Frustrating spins 1/2 on a square cupola

All 12 sites have spin s = 1/2. H = Σ J Sᵢ·Sⱼ over 20 bonds:
J = 2 on 1–2, 1–8, 2–3, 3–4, 4–5, 5–6, 6–7, 7–8
J = 1 on 2–9, 4–10, 6–11, 8–12
J = x on 1–9, 3–10, 5–11, 7–12, 9–10, 9–12, 10–11, 11–12
As x rises from 0, bound the first point x* at which the ground state's total spin changes.

Bounds are rounded outwards (lower ones down, upper ones up), and the intercepts and slopes of the states' lines are rounded up. Percentages come from the printed bounds.

Write H = A + xB. For x ≤ 0, Lieb–Mattis applies to the sublattices {1,3,5,7,9,10,11,12} and {2,4,6,8}, of spins 8×1/2 = 4 and 4×1/2 = 2, so S = 2. Let E be the lowest energy with S = 2, and F that of the other 6 sectors. Certified diagonalization (<0.1 s) gives, at x = 0:
S | multiplets | energy ≥ | slope ⟨B⟩ ≤
0 | 132 | −7.518 | 0.137
1 | 297 | −7.715 | 0.430
2 | 275 | −7.987 | 1.708
3 | 154 | −6.234 | 1.582
4 | 54 | −3.220 | 1.695
5 | 11 | 0.697 | 1.847
The one sector left out has energy ≥ 4.999.

Split B into solvable pieces, with S(…) summing spins:
  S₉·S(1,10) ≥ −(1/2)×(1 + 1) = −1; likewise S₁₀·S(3,11), S₁₁·S(5,12) and S₁₂·S(7,9)
So B ≥ −4×1 = −4. By Weyl, F ≥ −7.715 − 4x while E's state at x = 0 gives E ≤ −7.986 + 1.708x, so x* ≥ 0.271/5.708 ≥ 0.0474.

E and F are concave, so they lie above their chords and below their states' lines ⟨A⟩ + x⟨B⟩. The spin holds while one of E's lines is under F's chords, and has changed once one of F's lines is under E's chords. A coarse scan first finds the spin changed at x = 0.5, so start there.
x = 0.5: E ≥ −7.171 with line −7.93 + 1.52x, and F ≥ −8.479 (S = 0) with line −7.42 − 2.117x.
  −7.986 + 1.708x minus F's chord is −0.271 at 0 and 1.347 at 0.5, so x* ≥ 0.5×0.271/1.618 ≥ 0.083.
  −7.42 − 2.117x minus E's chord is 0.567 at 0 and −1.3075 at 0.5, so x* ≤ 0.5×0.567/1.8745 ≤ 0.152.
x = 0.1: E ≥ −7.817 with line −7.984 + 1.684x, and F ≥ −7.737 (S = 1) with line −7.668 − 0.678x.
  [0, 0.1] is safe: at worst, at 0.1, −7.815 < −7.737.
  −7.984 + 1.684x minus F's chord is −0.0786 at 0.1 and 1.337 at 0.5, so x* ≥ 0.1 + 0.4×0.0786/1.4156 ≥ 0.122.
  −7.668 − 0.678x minus E's chord is 0.0812 at 0.1 and −0.836 at 0.5, so x* ≤ 0.1 + 0.4×0.0812/0.9172 ≤ 0.136.
x = 0.14: E ≥ −7.7493 with line −7.9835 + 1.6733x, and F ≥ −7.7637 (S = 1) with line −7.6663 − 0.695x.
  −7.9835 + 1.6733x minus F's chord is −0.07917 at 0.1 and 0.014462 at 0.14, so x* ≥ 0.1 + 0.04×0.07917/0.093632 ≥ 0.1338.
  −7.6663 − 0.695x minus E's chord is 0.0812 at 0.1 and −0.0143 at 0.14, so x* ≤ 0.1 + 0.04×0.0812/0.0955 ≤ 0.1341.

So 0.1338 ≤ x* ≤ 0.1341. The width is 0.22% of the lower end, and Weyl's bound reached 35% of that end. To first order in x, S = 1 would cross at (−7.715 + 7.987)/(1.708 − 0.43) ≈ 0.213. Classical spins start to cant near 0.159. Further diagonalization finds a ground state with S = 1 at x = 0.135; S = 0 at x = 0.5, 1, 1.5, 2, 3, 5 and 10.